The scattering length of the finite-range potential √r (1 − r)² in the s wave, bounded by its Born series

In the continuum in three dimensions, H = −∇² + g v(r) (ħ = 1, mass ½), with v(r) = √r (1 − r)² for r < 1 and v = 0 beyond. At zero energy and ℓ = 0 the radial function R approaches 1 − a/r. How tightly do N Born terms confine a at g = −15 and g = 80, and what changes with ℓ = 1?

Bounds are rounded outwards (lower ones down, upper ones up), as is the limit on the eigenvalues x, but coefficients in formulas go to the nearest. Percentages, except shares of μ, come from the printed numbers.

Expand R = Σ(−g)ⁿfₙ from the free solution f₀ = 1. Later orders are bounded and solve −fₙ₊₁″ − 2fₙ₊₁′/r = v fₙ with fₙ₊₁′(1) = −fₙ₊₁(1). Then a = m₀g − m₁g² + m₂g³ − …, with mₙ = fₙ₊₁(1).

v f₀ = √r − 2r^(3/2) + r^(5/2)
f₁ = 16/315 − 4r^(5/2)/35 + 8r^(7/2)/63 − 4r^(9/2)/99
m₀ = 16/693 ≈ 0.02308802
v f₁ = 16√r/315 − 32r^(3/2)/315 + 16r^(5/2)/315 − 4r³/35 + 16r⁴/45 − 472r⁵/1155 + 16r⁶/77 − 4r⁷/99
f₂ = 2278/1091475 − 64r^(5/2)/11025 + 128r^(7/2)/19845 − 64r^(9/2)/31185 + 2r⁵/525 − 8r⁶/945 + 59r⁷/8085 − 2r⁸/693 + 2r⁹/4455
m₁ = 193/218295 ≈ 0.0008841247
m₂ ≈ 0.00003481610, m₃ ≈ 1.375211×10⁻⁶, m₄ ≈ 5.434043×10⁻⁸, m₅ ≈ 2.147325×10⁻⁹

These are moments of a positive measure μ on the eigenvalues x of the Birman–Schwinger kernel K = √v (−∇²)⁻¹ √v, and a = ∫ g dμ/(1 + gx). Here Tr K = 16/315 ≈ 0.050794, which exceeds each x, so 0 < x < 1/19.6. For g > −19.6, Jensen's inequality for dμ shows that (16g/693)/(1 + 193g/5040) is below a for repulsion and above it for attraction. For x dμ it gives a ≤ 16g/693 − (193g²/218295)/(1 + 0.0393792g). For (1 − 19.6x)dμ, whose mean is (m₁ − 19.6m₂)/(m₀ − 19.6m₁) ≈ 0.0350274, it gives a ≥ 0.0183728g/(1 + 0.0350274g) + 0.00471523g/(1 + 5g/98). With m₀m₂ − m₁² ≈ 2.2158×10⁻⁸, m₀m₃ − m₁m₂ ≈ 9.6914×10⁻¹⁰ and m₁m₃ − m₂² ≈ 3.6979×10⁻¹², the two-point Gauss rule sharpens the first formula to (16g/693 + 0.000125682g²)/(1 + 0.0437372g + 0.000166887g²). Decimals are shown rounded, while these formulas, the Born sums and the bounds use unrounded ones. The tables use such rules for N moments, fixing nodes at the ends of the range as needed (Radau, Lobatto), and gaps are relative to a as found by direct integration.

At g = −15 the sector has no bound state, since 15 < 19.6:
N | Born sum | lower | upper | gap
1 | −0.3463 | −1.476 | −0.346 | 136%
2 | −0.5452 | −1.194 | −0.813 | 46%
3 | −0.6628 | −0.883 | −0.8323 | 6.1%
4 | −0.7324 | −0.8377 | −0.833681 | 0.48%
5 | −0.7736 | −0.833745 | −0.83369657 | 0.0058%
Direct integration (uncertified) gives −0.83369692, so the four-term sum misses by 12% and the Gauss rule by 0.0019%.

At g = 80 the series diverges, its radius being below m₀/m₁ ≈ 26.11:
N | Born sum | lower | upper | gap
1 | 1.847 | 0.363 | 1.85 | 312%
2 | −3.811 | 0.454 | 0.734 | 59%
3 | 14.01 | 0.460 | 0.4837 | 5.0%
4 | −42.31 | 0.47626 | 0.4818 | 1.2%
5 | 135.7 | 0.47632 | 0.476554 | 0.049%
6 | −427.2 | 0.47652363 | 0.476547 | 0.0049%
Direct integration (uncertified) gives 0.47652445, so the upper bound has 95% of the slack at N = 4. The hard sphere's a ≤ 1 beats the upper bound up to N = 1.

With ℓ = 1, R approaches r − a/r², R/r = Σ(−g)ⁿfₙ, f₀ = 1 and −fₙ₊₁″ − 4fₙ₊₁′/r = v fₙ with fₙ₊₁′(1) = −3fₙ₊₁(1):
v f₀ = √r − 2r^(3/2) + r^(5/2)
f₁ = 16/945 − 4r^(5/2)/55 + 8r^(7/2)/91 − 4r^(9/2)/135
m₀ = 16/6435 ≈ 0.002486402
v f₁ = 16√r/945 − 32r^(3/2)/945 + 16r^(5/2)/945 − 4r³/55 + 1168r⁴/5005 − 37592r⁵/135135 + 1808r⁶/12285 − 4r⁷/135
f₂ = 24394/127702575 − 64r^(5/2)/51975 + 128r^(7/2)/85995 − 64r^(9/2)/127575 + r⁵/550 − 584r⁶/135135 + 18796r⁷/4729725 − 226r⁸/135135 + r⁹/3645
m₁ = 1/52650 ≈ 0.00001899335
m₂ ≈ 1.668248×10⁻⁷, m₃ ≈ 1.513488×10⁻⁹
Now Tr K = 16/945 ≈ 0.016931 and Tr K² = 116/1216215 ≈ 0.000095378, so 0 < x < 1/102. For g > −102, 0.000867837g/(1 + 0.00360098g) + 0.00161857g/(1 + g/102) ≤ a ≤ 16g/6435 − (g²/52650)/(1 + 0.00878332g). At g = −15 that is −0.0422253 ≤ a ≤ −0.0422180, around the integrated −0.042221394, a gap of 0.017% instead of 6.1%. The Gauss rule (16g/6435 + 8.36035×10⁻⁶ g²)/(1 + 0.0110013g + 0.0000169430g²) gives a ≤ −0.042221362. Numerically, the largest x is 1/108.8 instead of 1/25.31, and its share of μ 78% instead of 97%.